Lehmann's bounds on two ¹A′ levels of LiHeH⁴⁺ (triangle with sides R and 3R/2 at 120°, R = 1.25 bohr)

Two electrons move in the continuum around fixed nuclei: H is a distance R from Li and He is 3R/2 from it, at an angle of 120°, where R = 1.25. In atomic units Ĥ = h₁ + h₂ + 1/r₁₂, with h = −∇²/2 − 1/r_H − 3/r_Li − 2/r_He. Energies omit the nuclear repulsion, 3/1.25 + 6/1.875 + 2/2.724 ≈ 6.334. The point group is Cs, with H at (1.46, 0, 0), Li at (0.30, −0.46, 0) and He at (−1.18, 0.70, 0). In the sector ¹A′ (totally symmetric), the levels are E₀ ≤ E₁ ≤ …, with each multiplet counted once. Enclose the lowest few together.

Energy bounds are rounded outwards (lower ones and ρ down, upper ones up), and certified gaps are rounded up. The height above E₀ and its percentage come from the printed bounds.

The states of h below −1.15 are counted by the eigenvalues above 1 of its Birman–Schwinger kernel. Expanding that in 1518 Sturmians, with a bound on the rest, shows that eigenvalue number 19 is at most 0.98, so there are only 18: 13×a′ + 5×a″. Gaussian orbitals |i⟩ approximate those, and 6×a′ + 2×a″ more allow for correlation. Bounds on their residuals prove h ≥ Σ eᵢ|i⟩⟨i| − 1.15(1 − P), where P projects on all 26. These are the main ones used below, with their radius about the centre of charge, their mean inverse distance from each kind of centre (which shows where they sit) and their e:

orbital | √⟨r²⟩ | ⟨1/r_H⟩ | ⟨1/r_Li⟩ | ⟨1/r_He⟩ | e
1a′ | 0.785 | 0.82 | 2.98 | 0.54 | −6.382
2a′ | 1.44 | 0.41 | 0.64 | 1.95 | −4.011
3a′ | 1.55 | 1.36 | 0.95 | 0.44 | −3.093
4a′ | 1.7 | 0.68 | 0.86 | 0.62 | −2.544
5a′ | 1.8 | 0.47 | 0.87 | 0.75 | −2.346
6a′ | 2.1 | 0.56 | 0.56 | 0.61 | −1.963
7a′ | 2.7 | 0.36 | 0.45 | 0.61 | −1.740

Without repulsion a configuration has its bare energy, the sum of its e. A state with an electron outside P is only known to lie above −6.382 − 1.15 = −7.532, a ceiling on every bound from these orbitals. Bazley's projection restores part of the repulsion: by Cauchy–Schwarz, 1/r₁₂ is at least the operator that is (Q r₁₂ Q)⁻¹ on a set Q of configurations and 0 elsewhere, so that replacement lowers every level.

Alone in Q, a configuration is lifted by 1/⟨r₁₂⟩, which is less than its true ⟨1/r₁₂⟩, while the others stay at their bare energies. The lowest few are:

sector | configuration | bare | ⟨r₁₂⟩ | bare + 1/⟨r₁₂⟩ | ⟨1/r₁₂⟩
¹A′ | (1a′)² | −6.382 − 6.382 = −12.764 | 0.7351 | −11.40 | 1.86
¹A′ | 1a′ 2a′ | −6.382 − 4.011 = −10.393 | 1.836 | −9.85 | 0.652
¹A′ | 1a′ 3a′ | −6.382 − 3.093 = −9.475 | 1.373 | −8.75 | 0.971
¹A′ | 1a′ 4a′ | −6.382 − 2.544 = −8.926 | 1.509 | −8.26 | 0.891
¹A′ | 1a′ 5a′ | −6.382 − 2.346 = −8.728 | 1.744 | −8.15 | 0.821
¹A′ | 1a′ 6a′ | −6.382 − 1.963 = −8.345 | 2.163 | −7.88 | 0.567
¹A′ | 1a′ 7a′ | −6.382 − 1.740 = −8.122 | 2.824 | −7.77 | 0.443

That projection supplies a ρ ≤ Eₙ. Take the lowest n Ritz functions ψ of K correlated Gaussians, with upper bounds λ and residuals r = (Ĥ − λ)ψ. If their matrix of (Ĥ − x)(Ĥ − ρ) has k negative eigenvalues, then at least k levels lie between x and ρ, so Eₙ₋ₖ > x. That is Lehmann's bound. Even with half its kinetic energy, h is certified to stay above −12. So with T the electrons' kinetic energy and any s > 0, Ĥ + c ≥ (T + s)/2 for c = 24 + s/2. Dividing the product by Ĥ + c gives a weighted bound, in which (ρ + c)μ takes the place of ‖r‖² when x is near λ, for a certified μ ≥ 2⟨r|(T + s)⁻¹|r⟩. For comparison, "one by one" estimates the gap from applying that to single functions from the top down, each taking as its ρ the better of the result for the level above and Bazley's bound on it.

¹A′ has 19·20/2 (a′⊗a′) + 7·8/2 (a″⊗a″) = 218 configurations. With Q made from the lowest orbitals:

orbitals | size of Q | E₀ ≥ | E₁ ≥ | E₂ ≥
1 | 1 | −11.404 | −10.393 | −9.475
2 | 3 | −11.394 | −9.833 | −9.475
3 | 6 | −11.375 | −9.832 | −8.926
4 | 7 | −11.372 | −9.832 | −8.926
6 | 16 | −11.339 | −9.815 | −8.723
9 | 31 | −11.334 | −9.804 | −8.719
13 | 55 | −11.329 | −9.804 | −8.694
18 | 106 | −11.319 | −9.801 | −8.691
22 | 157 | −11.295 | −9.796 | −8.655
26 | 218 | −11.199 | −9.785 | −8.634

Take n = 2, ρ = −8.634, s = 5 and c = 26.5. In brackets is each Ritz value's gap to its weighted lower bound, with both rounded outwards:

K | λ₀ | λ₁ | seconds
8 | −10.975 (1.160) | −9.670 (2.152) | 0.3
16 | −11.037 (0.329) | −9.730 (0.648) | 0.5
32 | −11.055 (0.053) | −9.750 (0.170) | 1.2
64 | −11.0575 (0.0076) | −9.754 (0.024) | 3.0
128 | −11.05794 (0.00085) | −9.7550 (0.0031) | 10
256 | −11.05798 (0.00012) | −9.75511 (0.00040) | 47

At K = 256, the certified gaps compare with the estimates from the matrix's diagonal alone:

level | ‖r‖²/(ρ − λ) | unweighted gap | μ(ρ + c)/(ρ − λ) | weighted gap | one by one
E₀ | 0.526/2.42398 ≈ 0.22 | 0.22 | 1.52×10⁻⁵·17.866/2.42398 ≈ 0.00011 | 0.00012 | 0.00020
E₁ | 0.533/1.12111 ≈ 0.48 | 0.48 | 2.45×10⁻⁵·17.866/1.12111 ≈ 0.00039 | 0.00040 | 0.00039

level | leading configurations (uncertified) | best enclosure | height above E₀
E₀ | (1a′)² 96% | [−11.05810, −11.05798] | —
E₁ | 1a′ 2a′ 96% | [−9.75551, −9.75511] | [1.30247, 1.30299] (±0.020%)